The transverse-field Ising model on a ring of 7 with a dangling site on each vertex, at Γ = 1

With Pauli matrices on 14 sites, H = C − Γ Σ Xᵢ and C = Σ J ZᵢZⱼ over 14 bonds:
J = 2 on 1–2, 1–7, 2–3, 3–4, 4–5, 5–6, 6–7
J = −1 on 1–8, 2–9, 3–10, 4–11, 5–12, 6–13, 7–14
Bound the lowest energy E₀.

Bounds are rounded outwards (lower ones down, upper ones up), and the values g(b) are rounded down before they are summed. Errors come from the printed bounds.

C is least, −17, in 14 configurations, such as {1,3,5,8,10,12} down, which frustrates 6–7. So −17 − 14×1 = −31 ≤ E₀ ≤ −17. Give each site half of its bonds' energy, of size at most ½Σ|J|. Xᵢ anticommutes with that, so E₀ ≥ −7×√(1² + 0.5²) − 7×√(1² + 2.5²) ≥ −26.675. That ignores frustration. Sharing out only 0.8C, and bounding the rest by C's minimum, E₀ ≥ −0.2×17 − 7×√(1² + 0.4²) − 7×√(1² + 2²) ≥ −26.592.

No off-diagonal element is positive, so E₀ ≥ min Hψ/ψ over configurations, for any ψ > 0 (Barta). Take ψ = r^(C/2) with r = 0.722. If flipping site i raises C by 2bᵢ, then Hψ/ψ = Σ g(bᵢ) with g(b) = −b/2 − 0.722ᵇ, which is at least −2.697 at b = 5, −1.877 at 3, −1.222 at 1, −0.886 at −1, −1.157 at −3, −2.597 at −5. The worst configuration at 7 of the 20 values of C:
C | configurations | down spins of the worst | Hψ/ψ
−17 | 14 | {1,3,5,8,10,12} | 5g(5) + 9g(1) ≥ −24.483
−15 | 98 | {1,3,5,6,8,10,12} | 5g(5) + 7g(1) + 2g(−1) ≥ −23.811
−13 | 294 | {1,3,5,6,8,10} | 5g(5) + 5g(1) + 4g(−1) ≥ −23.139
−5 | 1568 | {1,3,5,6,7,8,10,12} | 3g(5) + 7g(1) + 2g(−1) + 2g(−5) ≥ −23.611
3 | 1372 | {4,8,9,11} | g(5) + 7g(1) + 2g(−1) + 2g(−3) + 2g(−5) ≥ −20.531
9 | 896 | {1…6,8} | g(5) + 3g(1) + 6g(−1) + 4g(−5) ≥ −22.067
21 | 2 | {1…7} | 7g(−1) + 7g(−5) ≥ −24.381
The other 13 values of C give at least −23.277, so Barta's bound is E₀ ≥ −24.483.

The eigenvector certifies −22.21255 ≤ E₀ ≤ −22.21254. It has mean X ≈ 0.62, and weight ≈ 0.20 on the 14 minima of C. Optimized Barta and Rayleigh bounds, with sizes counted after symmetry, and errors from that upper end relative to the 5.21254 that it gains below −17:
  log ψ ∝ C (1 parameter): −24.473 (43%) and −21.853 (6.9%)
  a weight per bond (2 parameters): −23.614 (27%) and −21.897 (6.1%)
  + ZᵢZⱼ at distance 2 (4 parameters, 0.1 s): −22.685 (9.1%) and −22.149 (1.2%)
  + all ZᵢZⱼ (10 parameters, 0.1 s): −22.482 (5.2%) and −22.170 (0.82%)
  + any function of each bᵢ (11 parameters, 0.2 s): −22.371 (3.0%) and −22.191 (0.41%)
Minimizing ⟨H⟩ subject only to ⟨O†O⟩ ≥ 0 needs no enumeration. It gives −23.795 (30%; 32 moments) with O spanned by 1 and single Paulis, −23.795 (30%; 53 moments) with bond ZZ too and −23.398 (23%; 242 moments, 0.3 s) with all bond strings.

The two simple lower bounds at other fields, each retuned, with wC shared out among the sites and the rest bounded by C's minimum:
Γ | w | anticommutation ≥ | r | Barta ≥ | E₀ ≤
0.25 | 0.2 | −19.40 | 0.546 | −18.29 | −17.42
3 | 1 | −48.63 | 0.8622 | −47.44 | −45.02
10 | 1 | −142.25 | 0.9523 | −141.89 | −140.87